Density-matrix bounds for trans-1,2-diborylethylene (H₂BCHCHBH₂) as it twists about B1–C1, (6e, 7o)

The model geometry is C1, with these bond lengths in Å: B1–C1 1.54; C1–C2 1.35; B2–C2 1.54; C1–H1 1.09; B1–H2 1.17; B1–H3 1.17; C2–H4 1.09; B2–H5 1.17; B2–H6 1.17. Angles: C2–C1–B1 124°, B2–C2–C1 126°, H1–C1–B1 120°, H2–B1–C1 120°, H3–B1–C1 120°, H4–C2–C1 116°, H5–B2–C2 121°, H6–B2–C2 119°. Dihedrals: B2–C2–C1–B1 −177°, C2–C1–B1–H2 −175°, H3–B1–C1–C2 4°, H4–C2–C1–B1 −1°, H5–B2–C2–C1 −47°, H6–B2–C2–C1 132°, H1–C1–B1–H2 5°. From there the two halves turn rigidly about B1–C1, until the dihedral C2–C1–B1–H2 is θ = 180°, 160°, 140°, 125°, 110°, 100° and 90°. At each point H is the Coulomb Hamiltonian of 6 electrons in the 7 natural orbitals of a singlet CASSCF/6-31G solution, with 11 inner orbitals kept full. This finite model is defined by its integrals in double precision, and its lower bounds say nothing about the continuum.

Orbitals at 180° (main atomic weights):
1: σ(B1–C1, C1–C2); C1 2s 30%, B1 2p 20%, C1 2p 20%
2: σ(B1–C1, C1–C2); C1 2p 53%, C2 2p 22%
3: π(C1–C2); C1 2p 48%, C2 2p 43%
4: π*(C1–C2); C2 2p 52%, C1 2p 41%
5: σ*(C1–C2); C1 2s 31%, C2 2p 24%, C1 2p 19%
6: σ*(B1–C1); C1 2p 33%, B1 2p 27%, B1 2s 21%
7: π*(B1–C1); B1 2p 58%, C1 2p 8%, non-valence 32%

E(θ) is H's lowest singlet eigenvalue, in millihartree (mEh) from −128.489 hartree. The correlation energy will mean its depth below the restricted Hartree–Fock solution of H that is reached from Φ, the closed-shell determinant of these orbitals with most weight in that state. How do the lower bounds hold up along this path, and do MP2 or coupled cluster fall below them?

Energy bounds are rounded outwards (lower ones down, upper ones up), and MP2, CCSD and CCSD(T) energies towards E. The bounds' gaps, and the percentages that follow, come from the printed numbers.

⟨H⟩ is linear in the one- and two-electron density matrices (the moments), so its minimum under conditions that every state obeys is a lower bound, here certified in interval arithmetic. The minimizing moments are called the optimum. With annihilators a, occupations n = a†a and their total N, ⟨B†B⟩ ≥ 0 for any linear combination B of monomials aa (D), a†a† (Q) or a†a (G). For aaa (T1) or a†aa (T2), the three-electron terms cancel in ⟨B†B + BB†⟩ ≥ 0. The moments are spin-invariant, and obey the sum rules ⟨X(N − 6)⟩ = ⟨XS_z⟩ = 0 for X = 1 or a†a.

Full CI gives the trial state Ψ, which is numerically exact, so the gaps below are the lower bounds' own slack.
θ | natural occupations | weight of Φ | correlation energy | E ≤
180° | 1.98 1.98 1.91 0.08 0.02 0.02 0.01 | 0.94 | 79.1 | −79.514
160° | 1.98 1.98 1.91 0.08 0.02 0.02 0.01 | 0.94 | 79.0 | −78.286
140° | 1.98 1.98 1.92 0.08 0.02 0.02 0.01 | 0.94 | 78.7 | −75.090
125° | 1.98 1.98 1.92 0.08 0.02 0.02 0.01 | 0.94 | 78.4 | −72.200
110° | 1.98 1.98 1.92 0.08 0.02 0.02 0.00 | 0.94 | 77.9 | −69.701
100° | 1.98 1.98 1.92 0.08 0.02 0.02 0.00 | 0.94 | 77.6 | −68.593
90° | 1.98 1.98 1.92 0.08 0.02 0.01 0.00 | 0.94 | 77.4 | −68.138

Lower bounds, with each gap as a share of the correlation energy:
θ | DQ | DQG | DQG+T1 | DQG+T1+T2
180° | −316 (299%) | −86.18 (8.4%) | −81.79 (2.9%) | −79.727 (0.27%)
160° | −315 (300%) | −84.93 (8.4%) | −80.54 (2.9%) | −78.497 (0.27%)
140° | −311 (300%) | −81.65 (8.3%) | −77.30 (2.8%) | −75.293 (0.26%)
125° | −308 (301%) | −78.68 (8.3%) | −74.36 (2.8%) | −72.394 (0.25%)
110° | −305 (302%) | −76.07 (8.2%) | −71.80 (2.7%) | −69.885 (0.24%)
100° | −302 (301%) | −74.82 (8.0%) | −70.63 (2.6%) | −68.770 (0.23%)
90° | −300 (300%) | −74.08 (7.7%) | −70.067 (2.5%) | −68.307 (0.22%)
mean seconds | 0.1 | 0.2 | 0.5 | 4.5

Next is the DQG optimum, uncertified. An eigenvalue is the least value of a condition's mean square over B with coefficients of norm 1 (– if above −10⁻⁵).
θ | DQG gap | largest difference from Ψ's occupations | T1 eigenvalue | T2 eigenvalue | gap closed by T1
180° | 6.666 | 0.0096 | −0.0041 | −0.0065 | 66%
160° | 6.644 | 0.0095 | −0.0040 | −0.0064 | 66%
140° | 6.56 | 0.0092 | −0.0039 | −0.0062 | 66%
125° | 6.48 | 0.0089 | −0.0038 | −0.0060 | 67%
110° | 6.369 | 0.0086 | −0.0038 | −0.0058 | 67%
100° | 6.227 | 0.0084 | −0.0037 | −0.0057 | 67%
90° | 5.942 | 0.0082 | −0.0036 | −0.0057 | 68%

At 180°, where the DQG gap is largest in mEh, Ψ has the leading weights |2220000⟩ 0.940, |2202000⟩ 0.034, |2111100⟩ 0.0049 (digits are occupations of that point's natural orbitals, in order). The DQG optimum violates T1, for example on orbitals 1 [σ(B1–C1, C1–C2)], 5 [σ*(C1–C2)] and 6 [σ*(B1–C1)]. Take B₁ = a₅↓a₅↑a₁↑ and B₂ = a₆↑a₅↓a₁↑ (braces are anticommutators).
rounded mean of | Ψ | DQG
{B₁†, B₁} = n₁↑n₅↑n₅↓ + (1−n₁↑)(1−n₅↑)(1−n₅↓) = 1 − n₁↑ − n₅↑ − n₅↓ + n₁↑n₅↑ + n₁↑n₅↓ + n₅↑n₅↓ | 0.0042 | 0.0018
{B₂†, B₂} = n₁↑n₅↓n₆↑ + (1−n₁↑)(1−n₅↓)(1−n₆↑) | 0.0037 | 0.0014
{B₁†, B₂} = −[n₁↑n₅↓ − (1−n₁↑)(1−n₅↓)]a†₅↑a₆↑ = (1 − n₁↑ − n₅↓)a†₅↑a₆↑ | −0.0024 | −0.0029
In the last column the cross term's size exceeds the Cauchy–Schwarz limit √(0.0018×0.0014) = 0.0016. For B = B₁ + B₂, ⟨B†B + BB†⟩ = 0.0018 + 0.0014 − 2×0.0029 = −0.0026, against 0.0031 in Ψ. Alone, this 2×2 block gives E ≥ −86.08, closing 1.5% of the gap.

That optimum also violates T2, for example on orbitals 2 [σ(B1–C1, C1–C2)], 3 [π(C1–C2)], 4 [π*(C1–C2)], 5 [σ*(C1–C2)] and 6 [σ*(B1–C1)]. Take B₁ = a†₄↓a₆↑a₅↑ and B₂ = a†₃↓a₆↑a₂↑.
rounded mean of | Ψ | DQG
{B₁†, B₁} = (1−n₄↓)n₅↑n₆↑ + n₄↓(1−n₅↑)(1−n₆↑) = n₄↓ − n₄↓n₅↑ − n₄↓n₆↑ + n₅↑n₆↑ | 0.0360 | 0.0389
{B₂†, B₂} = n₂↑(1−n₃↓)n₆↑ + (1−n₂↑)n₃↓(1−n₆↑) | 0.0032 | 0.0007
{B₁†, B₂} = [n₆↑ + (1−n₆↑)]a†₃↓a†₅↑a₄↓a₂↑ = a†₃↓a†₅↑a₄↓a₂↑ | 0.0067 | 0.0082
In the last column the cross term's size exceeds the Cauchy–Schwarz limit √(0.0389×0.0007) = 0.0052. For B = B₁ − 4B₂, ⟨B†B + BB†⟩ = 0.0389 + 16×0.0007 − 8×0.0082 = −0.0155, against 0.0336 in Ψ. Alone, this 2×2 block gives E ≥ −86.16, closing 0.3% of the gap.

At 90°, Ψ has the leading weights |2220000⟩ 0.943, |2202000⟩ 0.032, |2111100⟩ 0.0074. The DQG optimum violates T1, for example on orbitals 2 [σ(C1–C2)], 5 [σ*(C1–C2)] and 6 [σ*(B1–C1)]. For B = a₆↑a₅↑a₂↑, {B†, B} = n₂↑n₅↑n₆↑ + (1−n₂↑)(1−n₅↑)(1−n₆↑) = 1 − n₂↑ − n₅↑ − n₆↑ + n₂↑n₅↑ + n₂↑n₆↑ + n₅↑n₆↑ has the mean 0.0004 in Ψ, but −0.0009 in that optimum. Alone, this inequality, the better of two tried, gives E ≥ −74.01, closing 1.2% of the gap.

MP2, CCSD (iterated from the CISD amplitudes) and CCSD(T) are floating-point values for the same H, on the restricted Hartree–Fock solution that Φ relaxes to.
θ | HOMO–LUMO gap (hartree) | MP2 | CCSD | CCSD(T)
180° | 0.53 | −62.5 | −78.10 | −79.14
160° | 0.54 | −61.3 | −76.91 | −77.92
140° | 0.56 | −58.0 | −73.82 | −74.75
125° | 0.58 | −55.2 | −71.01 | −71.87
110° | 0.60 | −52.7 | −68.56 | −69.39
100° | 0.61 | −51.7 | −67.44 | −68.29
90° | 0.61 | −51.2 | −66.93 | −67.83
All the values shown lie above the upper bounds, and so above E.

One point's lower bound and another's upper bound enclose E(90°) − E(180°), which the trial energies put at 11.376.
conditions | at least | at most | width over that
DQG | −74.08 − (−79.514) = 5.434 | −68.138 − (−86.18) = 18.042 | 111%
DQG+T1 | −70.067 − (−79.514) = 9.447 | −68.138 − (−81.79) = 13.652 | 37%
DQG+T1+T2 | −68.307 − (−79.514) = 11.207 | −68.138 − (−79.727) = 11.589 | 3.4%
DQG+T1+T2 proves that 180° is the lowest of these points in this orbital space, whereas DQG+T1 cannot rule out 160°.